Closing an energy window from both sides: 5 electrons in 6 orbitals of Al₃ as a chain with spacing 2.55 Å and an angle of 110°

Al₃, as a chain with spacing 2.55 Å and an angle of 110°. It lies in the yz plane. We keep 5 electrons in 6 localized ROHF/cc-pVDZ orbitals of the doublet, and freeze the other 34. Filled in the mean field: 1 = s(Al1), 2 = σ(Al1–Al2). Half filled: 3 = σ(Al1–Al2–Al3). Empty: 4 = px(Al1), 5 = π*(Al1–Al2), 6 = σ*(Al1–Al2).

H = Σ h_pq E_pq + ½ Σ (pq|rs)(E_pq E_rs − δ_qr E_ps), where E_pq = a_p†a_q + b_p†b_q, and a and b annihilate up and down electrons. Our bounds are for this finite model, defined by these rounded integrals, with h_pq = h_qp, (pq|rs) = (qp|rs) = (rs|pq) and all others zero. Repulsion integrals under 10 were replaced by their mean field. All energies are in millihartree.
h11 = −1321, h22 = −1474, h33 = −1052, h44 = −1158, h55 = −1102, h66 = −1004, h12 = −121, h13 = −24, h15 = −21, h16 = −108, h23 = −42, h25 = 32, h26 = −22, h35 = −77, h36 = −34, h56 = 18
(11|11) = 352, (11|22) = 231, (11|33) = 179, (11|44) = 310, (11|55) = 289, (11|66) = 258, (22|22) = 393, (22|33) = 252, (22|44) = 246, (22|55) = 246, (22|66) = 307, (33|33) = 239, (33|44) = 181, (33|55) = 198, (33|66) = 225, (44|44) = 319, (44|55) = 264, (44|66) = 251, (55|55) = 280, (55|66) = 247, (66|66) = 283
(12|12) = 12, (13|13) = 16, (14|14) = 64, (15|15) = 58, (16|16) = 34, (23|23) = 30, (24|24) = 12, (25|25) = 12, (26|26) = 51, (35|35) = 30, (36|36) = 18, (45|45) = 16, (46|46) = 15, (56|56) = 16
(11|13) = −25, (11|15) = 16, (11|23) = 20, (11|25) = −13, (11|26) = 45, (11|35) = 46, (11|36) = 29, (22|12) = 25, (22|13) = 16, (22|16) = 48, (22|26) = −29, (22|56) = −11, (33|13) = 18, (33|16) = 23, (33|26) = −23, (33|35) = −17, (33|36) = −10, (44|12) = 19, (44|13) = −15, (44|16) = 17, (44|23) = 18, (44|25) = −13, (44|26) = 38, (44|35) = 39, (44|36) = 21, (55|12) = 15, (55|16) = 16, (55|25) = −11, (55|26) = 25, (55|35) = 34, (55|36) = 16, (66|12) = 17, (66|16) = 25, (66|23) = 12, (66|35) = 10
(12|16) = 16, (12|26) = 10, (13|15) = 14, (13|16) = 14, (13|26) = −11, (13|35) = −11, (14|24) = 14, (14|46) = 14, (15|23) = 15, (15|56) = 13, (23|26) = 11, (23|35) = 11, (23|56) = 11, (24|46) = 12, (25|26) = −11, (25|35) = −10, (26|35) = 25, (26|36) = 11, (35|36) = 12

We want a narrow window on the energy E of the lowest doublet. Is the lower bound or the trial state more at fault? The variational 2-RDM (two-electron reduced density matrix) lower bound, or bootstrap, is a semidefinite program. Its unknowns are the one- and two-body moments (expectation values), and it minimizes ⟨H⟩ under conditions that the true state meets. The moments that it finds, the minimizer, need not be those of any state. They can be taken real, and averaged over spin rotations and the changes of orbitals' signs that leave H unchanged. For an open shell, averaging over rotations makes the program smaller but the bound weaker. We start with the sum rules ⟨N⟩ = 5, ⟨E_pq N⟩ = 5⟨E_pq⟩ and ⟨S²⟩ = ¾, and with ⟨O†O⟩ ≥ 0 for every O that removes two electrons (the P condition), adds two (Q) or moves one (G). At each step we try further conditions, going on to larger ones, up to a limit, if none gains much. We shortlist them by their results, and from that list keep the cheapest that gains at least three quarters as much as the best. We then try some larger trial states, and take the smallest that would gain more than that condition did. As if full CI were out of reach, we allow at most 178 coefficients.

For orbital 1, say, α1 = a1†a1, β1 = b1†b1, α1′ = 1 − α1, n1 = E11, m1 = 2 − n1, q1 = n1 − 1, S1 is its spin, and z1, s1 and d1 project on zero, single and double occupation. A configuration lists the number of electrons in each orbital. The upper bound comes from a cheap configuration-interaction (CI) trial state, here CI in the configurations 221000, 021200, 021020, 201002 and 210011, at −4202.706. Its main configurations, with their weights rounded down, are 221000 95.7%, 021200 2.3%, 021020 1.3%, 201002 0.30%, 210011 0.28%. We start from the minimizer's likeliest configuration, and add others, now and later, in order of their gains in perturbation theory. Numbers are computed in floating point unless they are called proved. Proved bounds are rounded outwards. Unproved energies and gains can be off by 1 in their last digit, as we round them so that they add up. Working uses the printed numbers, an expectation value given without working uses the unrounded moments, and a 0 may be a small number rounded.

Step 1. P, Q and G give −4221.049, which leaves a gap of 18.343. We show a few of the moments, rounded, in units of 10⁻⁴. We mostly pick ones that differ a lot from the trial state's, or that a test below depends on.
moment | meaning | trial state | minimizer
d4 | px(Al1) doubly occupied | 237 | 299
d6 | σ*(Al1–Al2) doubly occupied | 31 | 125
n5 | electrons in π*(Al1–Al2) | 293 | 1040
s3 | σ(Al1–Al2–Al3) singly occupied | 9972 | 9340
S2·S6 | spin correlation of σ(Al1–Al2) and σ*(Al1–Al2) | −21 | −54
S4·S5 | spin correlation of px(Al1) and π*(Al1–Al2) | 0 | 73
E21 | an electron from s(Al1) to σ(Al1–Al2) | 0 | 537
Against the trial state, the minimizer changes the terms of H that move no electrons by +36.37. Among the others, it saves most on moving an electron from s(Al1) to σ(Al1–Al2) (−9.46), then an electron from σ(Al1–Al2–Al3) to π*(Al1–Al2) (−8.12), then an electron from s(Al1) to π*(Al1–Al2) (−4.77).

Erdahl's T1 condition is ⟨O†O + OO†⟩ ≥ 0 for any sum O of products of three annihilators. The three-body terms cancel. T2 is like T1, but for products of a creator followed by two annihilators. The negative eigenvalues of the whole T1 matrix, over spin orbitals, add up to −2611 in those units, with most weight on products of the orbitals 126 (11%), 125 (9%), 235 (8%) and 134 (8%). Those of T2 add up to −13251, led by 5†35 (5%), 1†15 (4%), 1†13 (4%) and 5†15 (3%).

To find the numbered tests, we scan thousands of simple inequalities at the minimizer, and pick a few that it breaks, favouring short ones with a large estimated gain.

(1) An odd number of electrons in σ(Al1–Al2) leaves a net spin. With Y = m2 − 1 and T = S2 + 2 S6, Y + 2Tz is odd, so its square is at least 1, and averaging over rotations gives 3Y² + 4T² ≥ 3.
⟨Y²⟩ = ⟨1 − m2 + 2 z2⟩ = 10000 − 702 + 2(120) = 9538
⟨T²⟩ = ⟨¾ s2 + 3 s6 + 4 S2·S6⟩ = ¾(463) + 3(46) + 4(−54) ≈ 269
⟨3Y² + 4T² − 3⟩ = 3(9538) + 4(269) − 30000 = −310, which is impossible. The trial state gives 0.2.

(2) The spin of π*(Al1–Al2) can couple to px(Al1) only while that holds one electron, and S4·S5 is −¾ in a singlet and ¼ in a triplet. So S4·S5 ≤ ¼ s4.
⟨¼ s4 − S4·S5⟩ = ¼(69) − 73 ≈ −56, which is impossible. The trial state gives 0.

Braces limit O to some orbitals. Three sets in braces give the orbitals for each of O's three factors. Doublet or quartet limits O to that spin.
A condition's cost is its number of Lagrange multipliers: one for an equation or inequality, and r(r + 1)/2 for each spin block with r rows, which makes 2034 for P, Q and G. Its least eigenvalue is that of its matrix at the current minimizer, in the moments' units, with a row for each distinct product of operators. Its gain is the rise in the bound when we add it and solve again.
To search for good orbitals for a type of condition, we estimate the gains of many choices, solve with up to three of the most promising, and list the best. Other candidates may just take the orbitals of a numbered test. In all we solve with 13 conditions, and list 7.
condition | cost | least eigenvalue | gain
(1) alone | 1 | – | 0.050
(2) alone | 1 | – | 0.118
(2) for every choice of orbitals | 30 | – | 0.120
T1 on {2,3,5} | 37 | −48 | 0.070
quartet T2 on {1,2,6} | 45 | −60 | 0.761
T1 on {3}{1,2,5}{2,3,5} | 72 | −106 | 0.290
quartet T2 on {1,3,5,6}†{1,5,6}{2,5,6} | 300 | −77 | 1.438
We keep quartet T2 on {1,3,5,6}†{1,5,6}{2,5,6}, and the gap falls to 16.905.

We can also lower the upper bound. The trial state has 6 coefficients, one for each spin-adapted configuration, and we try some with more.
trial state | coefficients | fall in energy
the same CI with 121010, 021002, 022010 and 112010 added | 12 | 3.227
CI with a fixed number of electrons in each group of orbitals (2 in {1,5}, 2 in {2,6}, 1 in {3,4}) | 34 | −10.013
CI with at most one singly occupied orbital | 60 | 1.762
CISDT (up to three electrons moved from 221000) | 172 | 7.836
We move to the same CI with 121010, 021002, 022010 and 112010 added, at −4205.933, and the gap falls to 13.678.

Step 2.
moment | meaning | trial state | minimizer
d4 | px(Al1) doubly occupied | 228 | 313
m2 | holes in σ(Al1–Al2) | 101 | 656
s3 | σ(Al1–Al2–Al3) singly occupied | 9946 | 9305
q3n4 | excess electrons in σ(Al1–Al2–Al3) times electrons in px(Al1) | 0 | −383
E21 | an electron from s(Al1) to σ(Al1–Al2) | −6 | 495

The negative eigenvalues of T1 add up to −2388, led by 126 (14%), 134 (9%), 125 (9%) and 236 (8%). Those of T2 add up to −9975, led by 5†35 (5%), 5†34 (4%), 4†26 (3%) and 1†13 (3%).

(3) W = S3·S4 − 3 S4·S5 vanishes unless px(Al1) has an unpaired electron. If only orbital 3 has one too, W ≥ −¾, and if only 5 has, W ≥ −¾. If both have, W is −½ in the quartet and ½ ± ½√13 in the doublets. So, rounding down, W ≥ −(11/8) s4.
⟨(11/8) s4 + S3·S4 − 3 S4·S5⟩ = (11/8)(53) + (−132) − 3(63) ≈ −248, which is impossible. The trial state gives 0.

(4) An odd number of electrons in px(Al1) and π*(Al1–Al2) leaves a net spin. With Y = 2 q3 + n4 + n5 − 1 and T = S4 − S5, Y + 2Tz is odd, so 3Y² + 4T² ≥ 3.
⟨Y²⟩ = ⟨5 − 4 q3 − n4 − n5 − 4 s3 + 2 d4 + 2 d5 + 4 q3n4 + 4 q3n5 + 2 n4n5⟩ = 50000 − 4(370) − 678 − 947 − 4(9305) + 2(313) + 2(303) + 4(−383) + 4(−202) + 2(300) = 9167
⟨T²⟩ = ⟨¾ s4 + ¾ s5 − 2 S4·S5⟩ = ¾(53) + ¾(340) − 2(63) ≈ 169
⟨3Y² + 4T² − 3⟩ = 3(9167) + 4(169) − 30000 = −1823, which is impossible. The trial state gives 650. Mixing in 1823/2473 ≈ 74% of the trial state would repair it, so alone it can close at most that much of the gap.

We can ask that a few orbitals have a positive reduced density matrix, with only the electron numbers and spins that the other orbitals can complete. Its higher moments are new unknowns, shared with any other condition on those orbitals. A density matrix has a row for each allowed state. Higher moments are chosen to make the least eigenvalue as large as possible, even where kept conditions share them.
We solve with 17 conditions, and list 9.
condition | cost | least eigenvalue | gain
(3) alone | 1 | – | 0.135
(4) alone | 1 | – | 0.091
T1 on {1,2,6} | 37 | −35 | 0.123
quartet T2 on {1,3,5} | 45 | −74 | 0.275
quartet T2 on {1,2,6} | 45 | −8.6 | 0.037
density matrix of {3,4,5} | 104 | −6.9 | 0.420
(3) for every choice of orbitals | 120 | – | 0.136
quartet T2 on {1,3,5}†{1,3,5,6}{2,3,5,6} | 465 | −105 | 0.891
T2 on {1,5}†{1,2,3,5}{1,2,3,5} | 606 | −156 | 0.823
The last addition has cut the gain of quartet T2 on {1,2,6} from 0.761 to 0.037. We keep quartet T2 on {1,3,5}†{1,3,5,6}{2,3,5,6}, and the gap falls to 12.787.

trial state | coefficients | fall in energy
the same CI with 211010 and 022001 added | 15 | 1.250
the same CI with 211010, 022001, 201011 and 111020 added | 19 | 1.920
the same CI with 211010, 022001, 201011, 111020, 112001, 210020, 202001 and 210002 added | 24 | 2.865
multireference CISD (up to two electrons moved from 221000, 021200 or 021020) | 156 | 4.819
We move to the same CI with 211010 and 022001 added, at −4207.183, and the gap falls to 11.537.

Step 3.
moment | meaning | trial state | minimizer
d4 | px(Al1) doubly occupied | 224 | 314
m1 | holes in s(Al1) | 867 | 1553
s3 | σ(Al1–Al2–Al3) singly occupied | 9947 | 9315
m1n6 | holes in s(Al1) times electrons in σ*(Al1–Al2) | 51 | 385
E21 | an electron from s(Al1) to σ(Al1–Al2) | 42 | 447
Against the trial state, the minimizer changes the terms of H that move no electrons by +26.61. Among the others, it saves most on moving an electron from s(Al1) to σ(Al1–Al2) (−7.19), then an electron from σ(Al1–Al2–Al3) to π*(Al1–Al2) (−5.42), then a pair from s(Al1) to π*(Al1–Al2) (−2.46).

The negative eigenvalues of T1 add up to −2087, led by 126 (14%), 134 (10%), 236 (10%) and 235 (7%). Those of T2 add up to −8203, led by 4†34 (5%), 4†26 (4%), 5†34 (4%) and 1†13 (4%).

(5) The spin of px(Al1) can't pair fully with σ(Al1–Al2) and σ(Al1–Al2–Al3) at once. They have spin j ≤ 1, and its product with a spin ½ is at least −(j + 1)/2. So S4·(S2 + S3) ≥ −s4.
⟨s4 + S2·S4 + S3·S4⟩ = 41 + (−5) + (−161) = −125, which is impossible. The trial state gives 0.

(6) This tests the amplitude for moving two electrons from s(Al1) and σ(Al1–Al2) to σ(Al1–Al2–Al3) with the T1 operators u = b1a2a6, v = a1a2b6 and w = a3b3a6, writing (u,v) for ⟨u†v + vu†⟩.
(u,u) = ⟨β1α2α6 + β1′α2′α6′⟩ = ⟨½ n6 + ¼ m1m2 − ¼ m1n6 − ¼ m2n6 − ⅓ S1·S2 − ⅓ S1·S6 + ⅓ S2·S6⟩ = ½(257) + ¼(317) − ¼(385) − ¼(427) − ⅓(−20) − ⅓(20) + ⅓(−39) = −8.25, which is already impossible
(v,v) = ⟨α1α2β6 + α1′α2′β6′⟩ = ⟨½ n6 + ¼ m1m2 − ¼ m1n6 − ¼ m2n6 + ⅓ S1·S2 − ⅓ S1·S6 − ⅓ S2·S6⟩ = ½(257) + ¼(317) − ¼(385) − ¼(427) + ⅓(−20) − ⅓(20) − ⅓(−39) ≈ 4.4
(w,w) = ⟨α3β3α6 + α3′β3′α6′⟩ = ⟨½ − ½ q3 − ½ s3 + ½ q3n6⟩ = 5000 − ½(265) − ½(9315) + ½(13) = 216.5
(u,v) = ⟨−a1†b6†b1a6⟩ = ⟨⅔ S1·S6⟩ = ⅔(20) ≈ 13.3
(u,w) = ⟨−a3†b3†b1a2⟩ = ⟨−½ E31E32⟩ = −½(145) = −72.5
(v,w) = 0
For O = 4u − v + w, (O,O) = 16(−8.25) + 4.4 + 216.5 − 8(13.3) + 8(−72.5) − 2(0) = −597.5, which is impossible. The trial state gives 74.

We solve with 16 conditions, and list 8.
condition | cost | least eigenvalue | gain
(5) alone | 1 | – | 0.093
(6) with any coefficients | 6 | −34 | 0.109
density matrix of {2,3,4} | 104 | −5.4 | 0.123
density matrix of {3,4,5} | 104 | −8.9 | 0.440
T1 on {1,2,3,5} | 220 | −114 | 0.539
quartet T2 on {2,3,4,6} | 300 | −88 | 0.447
T2 on {1,5}†{1,2,3,5}{1,2,3,5} | 606 | −158 | 0.435
quartet T2 on {1,2,5,6}†{1,3,5,6}{2,3,5,6} | 820 | −53 | 0.954
We keep quartet T2 on {1,2,5,6}†{1,3,5,6}{2,3,5,6}, and the gap falls to 10.583.

trial state | coefficients | fall in energy
the same CI with 201011, 210020, 111020 and 112001 added | 22 | 1.258
CISD (up to two electrons moved from 221000) | 87 | 2.909
multireference CISD (up to two electrons moved from 221000 or 021200) | 130 | 3.355
multireference CISD (up to two electrons moved from 221000, 021200 or 021020) | 156 | 3.569
We move to the same CI with 201011, 210020, 111020 and 112001 added, at −4208.441, and the gap falls to 9.325.

Step 4.
moment | meaning | trial state | minimizer
d4 | px(Al1) doubly occupied | 222 | 313
s3 | σ(Al1–Al2–Al3) singly occupied | 9934 | 9489
S3·S4 | spin correlation of σ(Al1–Al2–Al3) and px(Al1) | 0 | −245
E21 | an electron from s(Al1) to σ(Al1–Al2) | 96 | 368
E53 | an electron from σ(Al1–Al2–Al3) to π*(Al1–Al2) | 23 | 717

The negative eigenvalues of T1 add up to −1740, led by 134 (14%), 126 (12%), 236 (8%) and 334 (7%). Those of T2 add up to −6989, led by 4†34 (8%), 5†34 (5%), 4†26 (4%) and 1†13 (4%).

(7) The spin of σ(Al1–Al2–Al3) can couple to px(Al1) only while that holds one electron. So S3·S4 ≥ −¾ s4.
⟨¾ s4 + S3·S4⟩ = ¾(57) + (−245) ≈ −202, which is impossible. The trial state gives 0.

We solve with 14 conditions, and list 7.
condition | cost | least eigenvalue | gain
(7) alone | 1 | – | 0.256
(7) for every choice of orbitals | 30 | – | 0.256
T1 on {1,2,3,5} | 220 | −91 | 0.321
T1 on {1,3,4,5} | 220 | −128 | 0.536
quartet T2 on {2,3,4,6} | 300 | −137 | 0.526
density matrix of {1,2,3,5} | 846 | −5.8 | 2.643
T1 on {1,2,3}{2,4,6}{1,2,3,5} | 981 | −142 | 1.272
We keep the density matrix of {1,2,3,5}, and the gap falls to 6.682.

trial state | coefficients | fall in energy
the same CI with 201020, 122000, 202001 and 210002 added | 26 | 0.968
the same CI with 201020, 122000, 202001, 210002, 201200, 111002, 001202 and 011210 added | 32 | 1.412
CISD (up to two electrons moved from 221000) | 87 | 1.651
multireference CISD (up to two electrons moved from 221000, 021200 or 021020) | 156 | 2.311
The condition gained more, so the trial state stays.

Step 5.
moment | meaning | trial state | minimizer
m2 | holes in σ(Al1–Al2) | 161 | 429
s3 | σ(Al1–Al2–Al3) singly occupied | 9934 | 9610
m2n6 | holes in σ(Al1–Al2) times electrons in σ*(Al1–Al2) | 154 | 391
n4n6 | electrons in px(Al1) times electrons in σ*(Al1–Al2) | 0 | 239
E21 | an electron from s(Al1) to σ(Al1–Al2) | 96 | 318
Against the trial state, the minimizer changes the terms of H that move no electrons by +16.25. Among the others, it saves most on moving an electron from s(Al1) to σ(Al1–Al2) (−3.91), then an electron from σ(Al1–Al2–Al3) to π*(Al1–Al2) (−2.82), then two electrons from σ(Al1–Al2) and σ(Al1–Al2–Al3) to π*(Al1–Al2) and σ*(Al1–Al2) (−2.07).

The negative eigenvalues of T1 add up to −649, led by 126 (25%), 236 (19%), 116 (10%) and 226 (8%). Those of T2 add up to −3328, led by 4†26 (12%), 4†16 (5%), 6†14 (4%) and 4†14 (4%).

(8) This tests the amplitude for moving a pair from px(Al1) to σ*(Al1–Al2) with the T2 operators u = a4†a2a6, v = b6†a2b4 and w = b4†b2a6.
(u,u) = ⟨α2α4′α6 + α2′α4α6′⟩ = ⟨½ n6 + ¼ m2n4 − ¼ m2n6 − ¼ n4n6 − ⅓ S2·S4 + ⅓ S2·S6 − ⅓ S4·S6⟩ = ½(246) + ¼(74) − ¼(391) − ¼(239) − ⅓(3) + ⅓(−42) − ⅓(17) ≈ −37, which is already impossible
(v,v) = ⟨α2β4β6′ + α2′β4′β6⟩ = ⟨½ n4 − ¼ m2n4 + ¼ m2n6 − ¼ n4n6 − ⅓ S2·S4 + ⅓ S2·S6 − ⅓ S4·S6⟩ = ½(558) − ¼(74) + ¼(391) − ¼(239) − ⅓(3) + ⅓(−42) − ⅓(17) ≈ 278
(w,w) = ⟨β2β4′α6 + β2′β4α6′⟩ = ⟨½ n6 + ¼ m2n4 − ¼ m2n6 − ¼ n4n6 − ⅓ S2·S4 − ⅓ S2·S6 + ⅓ S4·S6⟩ = ½(246) + ¼(74) − ¼(391) − ¼(239) − ⅓(3) − ⅓(−42) + ⅓(17) ≈ 2.7
(u,v) = ⟨a6†b6†b4a4⟩ = ⟨½ E64²⟩ = ½(176) = 88
(u,w) = ⟨a2†b4†b2a4⟩ = ⟨−⅔ S2·S4⟩ = −⅔(3) = −2
(v,w) = 0
For O = 8u − 2v − w, (O,O) = 64(−37) + 4(278) + 2.7 − 32(88) − 16(−2) + 4(0) ≈ −4037, which is impossible. The trial state gives 359.

T2′ extends T2 by letting each of its two squares add its own single annihilators, on any of the same orbitals, to O.
We solve with 18 conditions, and list 9. From a long list like this one we also drop some at random, but never the best of all.
condition | cost | least eigenvalue | gain
T2 on {4,6}†{2}{4,6} | 46 | −67 | 0.245
quartet T2 on {2,3,4,6} | 300 | −53 | 0.441
T2 on {4,6}†{4,6}{1,2,4} | 308 | −72 | 0.330
T1 on {1,2,3}{2,4,6}{1,2,3,5} | 981 | −49 | 0.606
quartet T2 on {1,3,4,5,6}†{2,4,5,6}{3,4,5,6} | 1275 | −57 | 0.543
T1 on {2,6}{1,2,3,4,5}{1,3,4,5,6} | 1411 | −67 | 1.271
all of T1 | 2695 | −75 | 1.799
quartet T2 on {1,3,4,5,6}†{1,3,4,5,6}{2,3,4,5,6} | 2850 | −57 | 0.806
T2′ on {1,2,3,6} | 2928 | −54 | 0.742
We keep all of T1, and the gap falls to 4.883.

trial state | coefficients | fall in energy
the same CI with 201020 and 122000 added | 24 | 0.611
CISD (up to two electrons moved from 221000) | 87 | 1.651
multireference CISD (up to two electrons moved from 221000, 021200 or 021020) | 156 | 2.311
CISDT (up to three electrons moved from 221000) | 172 | 2.101
We move to multireference CISD (up to two electrons moved from 221000, 021200 or 021020), at −4210.752, and the gap falls to 2.572.

We stop here, at our limit of five steps.

These five additions cost 5126. Leaving out each addition in turn would lose 0.000, 0.000, 0.272, 0.955 and 1.799. So quartet T2 on {1,3,5}†{1,3,5,6}{2,3,5,6}, for one, could now be dropped. For comparison, with the last trial state, P, Q and G would leave 5.302 with all of T1 at a cost of 2695, or 0.673 with all of T2′ at a cost of 30201.

For the member of the multiplet with Sz = S, which S₊ annihilates, instead of the average over rotations, P, Q and G alone would cost 5772 and leave an energy gap of 5.264.

For the conditions that we kept, the Lagrange multipliers write H as a constant plus terms with nonnegative expectation values (a sum-of-squares certificate, too long to print). Rounding them and the trial state, checking in exact arithmetic and rounding the result outwards proves −4213.324 ≤ E ≤ −4210.752.
Evaluating the certificate in the trial state shows where the remaining gap is, rounded so as to add up: 0.238 in P, 0.225 in Q, 0.723 in G, 0.410 in quartet T2 on {1,2,5,6}†{1,3,5,6}{2,3,5,6}, 0.363 in the density matrix of {1,2,3,5} and 0.613 in all of T1. The other conditions have under 0.001 each. Full CI, which is affordable here, gives −4210.946, so 0.194 of the gap is the trial state's own error.